Counting the bound states of a Morse-like well

A particle on the line has H = −d²/dx² + V with V = 9e^(−4x) + 2e^(−3x) − 10e^(−2x) (ħ²/2m = 1). How many levels E₀ < E₁ < … lie below the continuum? Also enclose the highest of them.

Bounds are rounded outwards (lower ones down, upper ones up). Gaps and percentages come from the rounded numbers as printed.

Put y = e^(−x) > 0, so that y′ = −y and V = 9y⁴ + 2y³ − 10y². The continuum starts at 0, which is also the min–max value of any level that doesn't exist.

The Morse potential V₀ = 4y² − 6y has levels eₙ = −(1 − n)² for n < 1, and a continuum from 0. Since
  V − V₀ = 9y⁴ + 2y³ − 14y² + 6y = y(y − 2/3)²(9y + 27/2) + y³/2 ≥ 0
min–max gives E₁ ≥ 0. So there is at most one level.

Take ψ = (1 + 8y)φ with φ = √y·e^(−4y), so that ψ′/φ = 32y² − 8y − 1/2. Averaging over the normalized φ², ⟨yⁿ⁺¹⟩/⟨yⁿ⟩ = (n + 1)/8, so ⟨y⟩ = 1/8, ⟨y²⟩ = 1/32, ⟨y³⟩ = 3/256, ⟨y⁴⟩ = 3/512, ⟨y⁵⟩ = 15/4096 and ⟨y⁶⟩ = 45/16384. Then
  norm = ⟨64y² + 16y + 1⟩ = 2 + 2 + 1 = 5
  kinetic = ⟨1024y⁴ − 512y³ + 32y² + 8y + 1/4⟩ = 6 − 6 + 1 + 1 + 1/4 = 9/4
  potential = ⟨576y⁶ + 272y⁵ − 599y⁴ − 158y³ − 10y²⟩ = 405/256 + 255/256 − 1797/512 − 237/128 − 5/16 = −1585/512
and E₀ ≤ (9/4 − 1585/512)/5 = −433/2560 < −0.169. That is below 0, so the count is exactly one.

For real W(x), integrating ‖ψ′ + Wψ‖² by parts gives H = A†A + U, with A = d/dx + W and U = V + W′ − W². As A†A ≥ 0, E₀ ≥ inf U, and a number lies under U if the difference can be written with no negative term. With W = ky² + by + a, U = (9 − k²)y⁴ + (2 − 2bk)y³ − (2ak + b² + 2k + 10)y² − (2ab + b)y − a², and inf U is largest near a = 0.481, b = −0.159 and k = −3.00. For W = −3y² − 7y/50 + 12/25,
  W′ = 6y² + 7y/50 and W² = 9y⁴ + 21y³/25 − 7151y²/2500 − 84y/625 + 144/625
  U = 29y³/25 − 2849y²/2500 + 343y/1250 − 144/625
  U + 117/500 = (y − 1/2)²(29y/25 + 7/500) + (4/625)(y − 1/8)² ≥ 0
so E₀ ≥ −117/500 = −0.234.

So −0.234 ≤ E₀ ≤ −0.169, a gap of 31% of its binding energy. Numerically (uncertified) E₀ ≈ −0.2089. On the same scale the lower bound misses it by 12%, and the upper by 19%.